Bounds on the pair-binding energy of a ring of 6 sites in the attractive Hubbard model

The six sites have one orbital each, and the six bonds are 1–2–3–4–5–6 and 1–6. The Hamiltonian is H = −t Σ hᵢⱼ + U Σ nᵢ↑nᵢ↓, where hᵢⱼ = Σσ (c†ᵢσ cⱼσ + h.c.) hops along a bond. Here t = 1 and U = −8, so energies are in units of t.

E(N) is the lowest energy of this finite lattice model with N electrons and any spin. We bound Δ = E(6) + E(4) − 2E(5).

Bounds are rounded outwards (lower ones down, upper ones up, after a tiny safety margin that can shift even round values). Differences and percentages come from the printed numbers.

The one-electron levels are ±2 and ±1 (twice), so five free electrons leave an open shell, with three in the two orbitals at −1.

energy | N = 4 | N = 5 | N = 6 | second difference
free electrons | −6.000 | −7.000 | −8.000 | 0.000
least interaction energy | −16 | −16 | −24 | −8
best determinant found (upper bounds) | −17.007 | −18.438 | −25.477 | −5.608
numerical eigenvector (upper bounds) | −17.699 | −19.369 | −26.048 | −5.009

The numerical eigenvectors have spins 0, 1/2 and 0. To prove Δ < 0, a lower bound on E(5) must exceed the mean of its neighbours' upper bounds, −21.8735. For each N we minimize ⟨H⟩ over moments for which ⟨A†B⟩ is a positive semidefinite matrix and ⟨A†(Σnᵢ − N)⟩ = 0, averaging over the 12 permutations of the sites that preserve H, and verify the dual solution in interval arithmetic. For N = 5 every multiplet has a member with total Sᶻ = ½, so that is fixed too. At odd N, operators that lead to an impossible sector are set to annihilate the state. Rung 0 draws A and B from 1, cᵢσ, nᵢ, nᵢ↑nᵢ↓, cᵢ↑cᵢ↓ and the spins Sᵢ, and each later rung adds a family, all together with adjoints, spin-rotated images and i ↔ j.

rung | added | most moments | seconds | E(4) ≥ | E(5) ≥ | E(6) ≥ | Δ ≥ | Δ ≤
0 | – | 33 | 0.1 | −22.001 | −23.001 | −32.001 | −15.264 | 2.255
1 | nᵢ↓cᵢ↑ on the 6 sites | 45 | 0.1 | −18.082 | −20.440 | −26.602 | −5.946 | −2.867
2 | c†ⱼ↓cᵢ↑cᵢ↓ on the 6 bonds | 76 | 0.2 | −18.021 | −20.204 | −26.516 | −5.799 | −3.339
3 | nᵢcⱼ↑ on the 6 bonds | 119 | 0.2 | −17.792 | −19.837 | −26.233 | −5.287 | −4.073
4 | c†ᵢσ cⱼσ′ and cᵢσ cⱼσ′ on the 6 bonds | 164 | 0.3 | −17.792 | −19.837 | −26.233 | −5.287 | −4.073
5 | c†ₖ↓cᵢ↑cᵢ↓ on the 6 pairs i, k two bonds apart | 212 | 0.4 | −17.744 | −19.779 | −26.189 | −5.195 | −4.189
6 | nᵢcₖ↑ on the 6 pairs i, k two bonds apart | 251 | 0.5 | −17.730 | −19.721 | −26.152 | −5.144 | −4.305
7 | Sᶻᵢcⱼ↑ + S⁻ᵢcⱼ↓ on the 6 bonds | 324 | 0.7 | −17.722 | −19.621 | −26.123 | −5.107 | −4.505
8 | the spin-½ parts of c†cc, one factor per site, on the 6 connected triples | 542 | 2.9 | −17.709 | −19.554 | −26.074 | −5.045 | −4.639

Rung 1 is the first to prove Δ < 0, so no chemical potential makes N = 5 the ground state. Moving one electron between two separate copies that hold 5 each lowers their total energy by 4.639 to 5.045. Rung 3 shows that the determinants' −5.608 is too low. The last brackets on the three energies are 0.010, 0.185 and 0.026 wide, which makes that on Δ 0.406 wide, or 8.1% of the trial states' |Δ|.

Rung 8 gives these bounds when it is told less about the sector. With only the mean number fixed, it admits an equal mixture of 4 and 6 electrons, so no list of operators could prove Δ < 0.

rung 8 with | E(4) ≥ | E(5) ≥ | E(6) ≥ | Δ ≥ | Δ ≤
no condition on Sᶻ | −17.709 | −21.950 | −26.074 | −5.045 | 0.153
only ⟨Σnᵢ⟩ = N | −17.709 | −21.952 | −26.074 | −5.045 | 0.157

These are some of the last rung's uncertified moments, with the symmetry-averaged trial states' in brackets.

moment | N = 4 | N = 5 | N = 6
⟨n₁⟩ | 0.667 (0.667) | 0.833 (0.833) | 1.000 (1.000)
Σ⟨nᵢ↑nᵢ↓⟩ | 1.813 (1.814) | 1.859 (1.847) | 2.763 (2.765)

Around other electron numbers, rung 8 gives:

N | E(N) ≥ | E(N) ≤ | Δ ≥ | trial Δ | Δ ≤
2 | −8.947 | −8.946 | – | – | –
3 | −10.774 | −10.634 | −5.388 | −5.377 | −5.097
4 | −17.709 | −17.699 | 5.070 | 5.395 | 5.415
5 | −19.554 | −19.369 | −5.045 | −5.009 | −4.639
6 | −26.074 | −26.048 | 4.988 | 5.358 | 5.410
7 | −27.554 | −27.369 | −5.045 | −5.009 | −4.639
8 | −33.709 | −33.699 | 5.070 | 5.395 | 5.415
9 | −34.774 | −34.634 | – | – | –